Choosing N-representability conditions beyond P, Q and G: 6 electrons in 5 orbitals of the cation [CH+]=C=C1CS1 with its C2–C3 bond stretched to 1.85 Å

The cation C₄H₃S⁺ (SMILES [CH+]=C=C1CS1, with its heavy atoms numbered from the left), with its C2–C3 bond stretched from 1.36 to 1.85 Å. Bond lengths in Å: C3–S 1.64. We keep 6 electrons in 5 localized RHF/6-31G orbitals, and freeze the other 36. Filled in the mean field: 1 = s(S), 2 = σ(C2–C3), 3 = π(C3–S). Empty: 4 = σ*(C2–C3), 5 = π*(C3–S).

H = Σ h_pq E_pq + ½ Σ (pq|rs)(E_pq E_rs − δ_qr E_ps), where E_pq = a_p†a_q + b_p†b_q, and a and b annihilate up and down electrons. Our bounds are for this finite model, defined by these rounded integrals, with h_pq = h_qp, (pq|rs) = (qp|rs) = (rs|pq) and all others zero. All energies are in millihartree.
h11 = −2728, h22 = −2437, h33 = −2390, h44 = −1850, h55 = −2158, h12 = 30, h14 = −1, h24 = 189, h35 = 17
(11|11) = 575, (11|22) = 198, (11|33) = 424, (11|44) = 199, (11|55) = 299, (22|22) = 593, (22|33) = 264, (22|44) = 582, (22|55) = 420, (33|33) = 420, (33|44) = 260, (33|55) = 363, (44|44) = 618, (44|55) = 412, (55|55) = 501
(12|12) = 1, (13|13) = 71, (14|14) = 3, (15|15) = 26, (23|23) = 8, (24|24) = 162, (25|25) = 35, (34|34) = 5, (35|35) = 92, (45|45) = 27
(11|12) = −2, (11|14) = 1, (11|24) = −31, (11|35) = −101, (22|12) = −2, (22|14) = 2, (22|24) = −26, (22|35) = 100, (33|12) = −5, (33|14) = −1, (33|24) = −54, (33|35) = −41, (44|12) = −1, (44|14) = 1, (44|24) = 15, (44|35) = 95, (55|12) = −4, (55|14) = −1, (55|24) = −112, (55|35) = 87
(12|14) = −1, (12|24) = 2, (13|15) = −42, (13|23) = −1, (13|25) = 4, (13|34) = −1, (13|45) = −1, (14|24) = 1, (14|35) = 1, (15|23) = −1, (15|25) = −5, (15|34) = 1, (15|45) = 3, (23|25) = 16, (23|34) = −6, (23|45) = −13, (24|35) = −37, (25|34) = −12, (25|45) = −29, (34|45) = 11

How cheaply can we bound the energy E of the lowest singlet to within 0.2? The variational 2-RDM (two-electron reduced density matrix) lower bound, or bootstrap, is a semidefinite program. Its unknowns are the one- and two-body moments (expectation values), and it minimizes ⟨H⟩ under conditions that the true state meets. The moments that it finds, the minimizer, need not be those of any state. They can be taken real, and averaged over spin rotations and the changes of orbitals' signs that leave H unchanged. We start with the sum rules ⟨N⟩ = 6, ⟨E_pq N⟩ = 6⟨E_pq⟩ and ⟨S²⟩ = 0, and with ⟨O†O⟩ ≥ 0 for every O that removes two electrons (the P condition), adds two (Q) or moves one (G). At each step we try further conditions, going on to larger ones, up to a limit, if none gains much. We shortlist them by their results, and from that list keep the cheapest that meets the target, or else the cheapest that gains at least nine tenths as much as the best.

For orbital 1, say, α1 = a1†a1, β1 = b1†b1, α1′ = 1 − α1, n1 = E11, m1 = 2 − n1, S1 is its spin, and z1, s1 and d1 project on zero, single and double occupation. A configuration lists the number of electrons in each orbital. The upper bound comes from a truncated configuration-interaction (CI) trial state, here CI in the configurations 22200, 22002, 20220, 22101, 21111, 20202, 20022, 21210, 21012, 02202, 20121 and 11202, at −10178.307. Its main configurations, with their weights rounded down, are 22200 94.9%, 22002 2.0%, 20220 1.6%, 22101 0.71%, 21111 0.42%, 20202 0.06%. We build several such states with the help of full CI, which is affordable here, and pick one with a small error. Full CI also guides the search, by showing how much is left to gain. Numbers are computed in floating point unless they are called proved. Proved bounds are rounded outwards. Unproved energies and gains can be off by 1 in their last digit, as we round them so that they add up. Working uses the printed numbers, an expectation value given without working uses the unrounded moments, and a 0 may be a small number rounded.

Step 1. P, Q and G give −10180.587, which leaves a gap of 2.280. We show a few of the moments, rounded, in units of 10⁻⁴. We mostly pick ones that differ a lot from the trial state's, or that a test below depends on.
moment | meaning | trial state | minimizer
z2 | σ(C2–C3) empty | 178 | 198
m2m3 | holes in σ(C2–C3) times holes in π(C3–S) | 68 | 162
m2n5 | holes in σ(C2–C3) times electrons in π*(C3–S) | 96 | 175
n4n5 | electrons in σ*(C2–C3) times electrons in π*(C3–S) | 68 | 164
S2·S5 | spin correlation of σ(C2–C3) and π*(C3–S) | 9 | 17
E42² | a pair from σ(C2–C3) to σ*(C2–C3) | −2587 | −2694
E23E54 | electrons from π(C3–S) to σ(C2–C3) and from σ*(C2–C3) to π*(C3–S) | 323 | 401
Against the trial state, the minimizer changes the terms of H that move no electrons by +3.54. Among the others, it saves most on moving a pair from σ(C2–C3) to σ*(C2–C3) (−1.73), then a pair from π(C3–S) to π*(C3–S) (−1.50), then two electrons from σ(C2–C3) and π(C3–S) to σ*(C2–C3) and π*(C3–S) (−1.09).
With K = n4 + n5 electrons excited, ⟨K(K − 1)⟩/⟨K⟩ would be 1 for double excitations alone. It is 0.97 in the trial state and 1.19 in the minimizer, whose excitations come in larger bunches.

To find the numbered tests, we scan thousands of simple inequalities at the minimizer, and pick a few that it breaks, favouring short ones with a large estimated gain.

Erdahl's T2 condition is ⟨O†O + OO†⟩ ≥ 0 for any sum O of products of a creator followed by two annihilators. The three-body terms cancel.
(1) This tests the amplitude for moving two electrons from π(C3–S) and σ*(C2–C3) to σ(C2–C3) and π*(C3–S) with the T2 operators u = b2†a2a4, v = b2†a3a5 and w = b3†a2a5, writing (u,v) for ⟨u†v + vu†⟩.
(u,u) = ⟨α2β2′α4 + α2′β2α4′⟩ = ⟨½ m2 − z2 + ⅔ S2·S4⟩ = ½(424) − 198 + ⅔(−20) ≈ 0.7
(v,v) = ⟨β2′α3α5 + β2α3′α5′⟩ = ⟨½ m3 − ¼ m2m3 + ¼ m2n5 − ¼ m3n5 + ⅓ S2·S3 + ⅓ S2·S5 + ⅓ S3·S5⟩ = ½(597) − ¼(162) + ¼(175) − ¼(1093) + ⅓(−18) + ⅓(17) + ⅓(−75) ≈ 3.2
(w,w) = ⟨α2β3′α5 + α2′β3α5′⟩ = ⟨½ m2 − ¼ m2m3 − ¼ m2n5 + ¼ m3n5 + ⅓ S2·S3 + ⅓ S2·S5 + ⅓ S3·S5⟩ = ½(424) − ¼(162) − ¼(175) + ¼(1093) + ⅓(−18) + ⅓(17) + ⅓(−75) ≈ 376
(u,v) = ⟨a3†a5†a4a2⟩ = ⟨⅙ E32E54 − ⅙ E52E34⟩ = ⅙(24) − ⅙(19) ≈ 0.8
(u,w) = ⟨−a5†b2†b3a4⟩ = ⟨−⅓ E23E54 − ⅙ E53E24⟩ = −⅓(401) − ⅙(−279) ≈ −87
(v,w) = ⟨−a3†b3†b2a2⟩ = ⟨−½ E32²⟩ = −½(46) = −23
For O = 5u + v + w, (O,O) = 25(0.7) + 3.2 + 376 + 10(0.8) + 10(−87) + 2(−23) ≈ −511, which is impossible. The trial state gives 8.1.

(2) W = S2·S4 − 3 S2·S5 vanishes unless σ(C2–C3) has an unpaired electron. If only orbital 4 has one too, W ≥ −¾, and if only 5 has, W ≥ −¾. If both have, W is −½ in the quartet and ½ ± ½√13 in the doublets. So, rounding down, W ≥ −(11/8) s2.
⟨(11/8) s2 + S2·S4 − 3 S2·S5⟩ = (11/8)(28) + (−20) − 3(17) = −32.5, which is impossible. The trial state gives 23.1. Mixing in 32.5/55.6 ≈ 58% of the trial state would repair it, so alone it can close at most that much of the gap.

T1 is like T2, but for products of three annihilators.
(3) This tests the amplitude for moving two electrons from π(C3–S) and σ*(C2–C3) to σ(C2–C3) and π*(C3–S) with the T1 operators u = a2a4b5, v = b2a4a5 and w = a3a4b4.
(u,u) = ⟨α2α4β5 + α2′α4′β5′⟩ = ⟨½ m2 − ¼ m2n4 − ¼ m2n5 + ¼ n4n5 + ⅓ S2·S4 − ⅓ S2·S5 − ⅓ S4·S5⟩ = ½(424) − ¼(808) − ¼(175) + ¼(164) + ⅓(−20) − ⅓(17) − ⅓(−18) ≈ 0.9
(v,v) = ⟨β2α4α5 + β2′α4′α5′⟩ = ⟨½ m2 − ¼ m2n4 − ¼ m2n5 + ¼ n4n5 − ⅓ S2·S4 − ⅓ S2·S5 + ⅓ S4·S5⟩ = ½(424) − ¼(808) − ¼(175) + ¼(164) − ⅓(−20) − ⅓(17) + ⅓(−18) = 2.25
(w,w) = ⟨α3α4β4 + α3′α4′β4′⟩ = ⟨½ m3 + d4 − ½ m3n4⟩ = ½(597) + 192 − ½(157) = 412
(u,v) = ⟨−a2†b5†b2a5⟩ = ⟨⅔ S2·S5⟩ = ⅔(17) ≈ 11.3
(u,w) = ⟨a2†b5†b4a3⟩ = ⟨⅓ E23E54 + ⅙ E53E24⟩ = ⅓(401) + ⅙(−279) ≈ 87
(v,w) = ⟨−a5†b2†b4a3⟩ = ⟨−⅙ E23E54 − ⅓ E53E24⟩ = −⅙(401) − ⅓(−279) ≈ 26.2
For O = 7u − v − w, (O,O) = 49(0.9) + 2.25 + 412 − 14(11.3) − 14(87) + 2(26.2) ≈ −865, which is impossible. The trial state gives 41.

T2′ extends T2 by letting each of its two squares add its own single annihilators, on any of the same orbitals, to O. Braces limit O to some orbitals. Three sets in braces give the orbitals for each of O's three factors. Doublet or quartet limits O to that spin. We can ask that a few orbitals have a positive reduced density matrix, with only the electron numbers and spins that the other orbitals can complete. Its higher moments are new unknowns, shared with any other condition on those orbitals.
A condition's cost is its number of Lagrange multipliers: one for an equation or inequality, and r(r + 1)/2 for each spin block with r rows, which makes 1000 for P, Q and G. Its least eigenvalue is that of its matrix at the current minimizer, in the moments' units, with a row for each distinct product of operators. Its gain is the rise in the bound when we add it and solve again. A density matrix has a row for each allowed state. Higher moments are chosen to make the least eigenvalue as large as possible, even where kept conditions share them.
To search for good orbitals for a type of condition, we estimate the gains of many choices, solve with up to three of the most promising, and list the best. Other candidates may just take the orbitals of a numbered test. In all we solve with 18 conditions, and list 8.
condition | cost | least eigenvalue | gain
(3) alone | 1 | – | 0.493
(2) alone | 1 | – | 0.158
T1 on {2,4,5} | 37 | −11 | 0.742
quartet T2 on {2,4,5} | 45 | −20 | 0.951
T1 on {2}{3,5}{2,3,4} | 51 | −32 | 1.318
density matrix of {2,4,5} | 91 | −3.4 | 1.535
(1) for every choice of orbitals | 120 | – | 0.740
T2′ on {3,5}†{2,4}{2,4} | 139 | −32 | 0.941
We keep the density matrix of {2,4,5}, and the gap falls to 0.745.

Step 2.
moment | meaning | trial state | minimizer
z2 | σ(C2–C3) empty | 178 | 189
m2m3 | holes in σ(C2–C3) times holes in π(C3–S) | 68 | 126
n4n5 | electrons in σ*(C2–C3) times electrons in π*(C3–S) | 68 | 127
E23E54 | electrons from π(C3–S) to σ(C2–C3) and from σ*(C2–C3) to π*(C3–S) | 323 | 361
E42E53 | electrons from σ(C2–C3) to σ*(C2–C3) and from π(C3–S) to π*(C3–S) | 934 | 1058

(4) This tests the amplitude for moving two electrons from π(C3–S) and σ*(C2–C3) to σ(C2–C3) and π*(C3–S) with the T2 operators u = b2†a2a4 and v = b3†a2a5.
(u,u) = ⟨α2β2′α4 + α2′β2α4′⟩ = ⟨½ m2 − z2 + ⅔ S2·S4⟩ = ½(421) − 189 + ⅔(−19) ≈ 8.8
(v,v) = ⟨α2β3′α5 + α2′β3α5′⟩ = ⟨½ m2 − ¼ m2m3 − ¼ m2n5 + ¼ m3n5 + ⅓ S2·S3 + ⅓ S2·S5 + ⅓ S3·S5⟩ = ½(421) − ¼(126) − ¼(156) + ¼(1007) + ⅓(−18) + ⅓(5) + ⅓(−69) ≈ 364
(u,v) = ⟨−a5†b2†b3a4⟩ = ⟨−⅓ E23E54 − ⅙ E53E24⟩ = −⅓(361) − ⅙(−276) ≈ −74
For O = 5u + v, (O,O) = 25(8.8) + 364 + 10(−74) = −156, which is impossible. The trial state gives 10.4.

We solve with 12 conditions, and list 6.
condition | cost | least eigenvalue | gain
(4) with any coefficients | 3 | −6.2 | 0.236
T1 on {2,3,5} | 37 | −0.87 | 0.002
T2 on {2,3}†{2}{4,5} | 46 | −6.2 | 0.236
density matrix of {2,3,5} | 91 | −0.50 | 0.209
T2′ on {2,3}†{2}{4,5} | 146 | −9.7 | 0.236
T1 on {2,4}{3,5}{2,3,4,5} | 146 | −23 | 0.512
We keep T1 on {2,4}{3,5}{2,3,4,5}, and the gap falls to 0.233.

Step 3. The unit is now 10⁻⁵.
moment | meaning | trial state | minimizer
m1m2 | holes in s(S) times holes in σ(C2–C3) | 4 | 47
m1n4 | holes in s(S) times electrons in σ*(C2–C3) | 0 | 52
m2n4 | holes in σ(C2–C3) times electrons in σ*(C2–C3) | 7331 | 7405
E32E52 | electrons from σ(C2–C3) to π(C3–S) and from σ(C2–C3) to π*(C3–S) | 312 | 276
E42E53 | electrons from σ(C2–C3) to σ*(C2–C3) and from π(C3–S) to π*(C3–S) | 9342 | 9748

(5) This tests the amplitude for moving an electron from π(C3–S) to π*(C3–S) with the T1 operators u = a2b2a4, v = b3a4a5, w = a2a4b4 and x = a4a5b5.
(u,u) = ⟨α2β2α4 + α2′β2′α4′⟩ = ⟨½ n4 + z2 − ½ m2n4⟩ = 68
(v,v) = ⟨β3α4α5 + β3′α4′α5′⟩ = ⟨½ m3 − ¼ m3n4 − ¼ m3n5 + ¼ n4n5 − ⅓ S3·S4 − ⅓ S3·S5 + ⅓ S4·S5⟩ = 404
(w,w) = ⟨α2α4β4 + α2′α4′β4′⟩ = ⟨½ m2 + d4 − ½ m2n4⟩ = 69
(x,x) = ⟨α4α5β5 + α4′α5′β5′⟩ = ⟨1 − ½ n4 − n5 + d5 + ½ n4n5⟩ = 94933
(u,v) = ⟨a5†b3†b2a2⟩ = ⟨½ E32E52⟩ = 138
(u,w) = ⟨b4†b2α2′ − b4†b2α4⟩ = ⟨−½ E42n4 + ½ E42m2⟩ = 0
(u,x) = ⟨a5†b5†b2a2⟩ = ⟨½ E52²⟩ = −2541
(v,w) = ⟨−a5†b3†b4a2⟩ = ⟨−⅙ E32E54 − ⅓ E52E34⟩ = −50
(v,x) = ⟨−b5†b3 + b5†b3α4 + b5†b3α5⟩ = ⟨−½ E53 + ½ E53n5 + ⅓ E53n4 + ⅙ E43E54⟩ = −5916
(w,x) = ⟨−a5†b5†b4a2⟩ = ⟨−½ E52E54⟩ = 32
For O = 13u + 11v + 6w + x, (O,O) = 169(68) + 121(404) + 36(69) + 94933 + 286(138) + 156(0) + 26(−2541) + 132(−50) + 22(−5916) + 12(32) = −5173, which is impossible. The trial state gives 2199. So alone it can close at most 5173/7372 ≈ 70% of the gap.

We solve with 11 conditions, and list 6.
condition | cost | least eigenvalue | gain
(5) alone | 1 | – | 0.008
T1 on {1,2,4} | 37 | −2.3 | 0.000
quartet T2 on {2,3,5} | 45 | −12 | 0.020
T1 on {2,5}{3,4}{2,3,4,5} | 146 | −37 | 0.025
T2′ on {2,3}†{2}{4,5} | 146 | 2.2 | 0.000
quartet T2 on {2,3,5}†{2,4,5}{3,4,5} | 171 | −37 | 0.041
The last addition has cut the gain of T2′ on {2,3}†{2}{4,5} from 0.236 to 0.000. We keep quartet T2 on {2,3,5}†{2,4,5}{3,4,5}, and the gap falls to 0.192.

These three additions cost 408, and meet the target. Leaving out each addition in turn would lose 0.045, 0.023 and 0.041. For comparison, P, Q and G would leave 0.184 with all of T1 at a cost of 875, or 0.050 with all of T2′ at a cost of 10455.

For the conditions that we kept, the Lagrange multipliers write H as a constant plus terms with nonnegative expectation values (a sum-of-squares certificate, too long to print). Rounding them and the trial state, checking in exact arithmetic and rounding the result outwards proves −10178.500 ≤ E ≤ −10178.307.
Evaluating the certificate in the trial state shows where the remaining gap is, rounded so as to add up: 0.016 in P, 0.040 in Q, 0.107 in G, 0.020 in the density matrix of {2,4,5}, 0.006 in T1 on {2,4}{3,5}{2,3,4,5} and 0.003 in quartet T2 on {2,3,5}†{2,4,5}{3,4,5}. Full CI gives −10178.348, so 0.041 of the gap is the trial state's own error.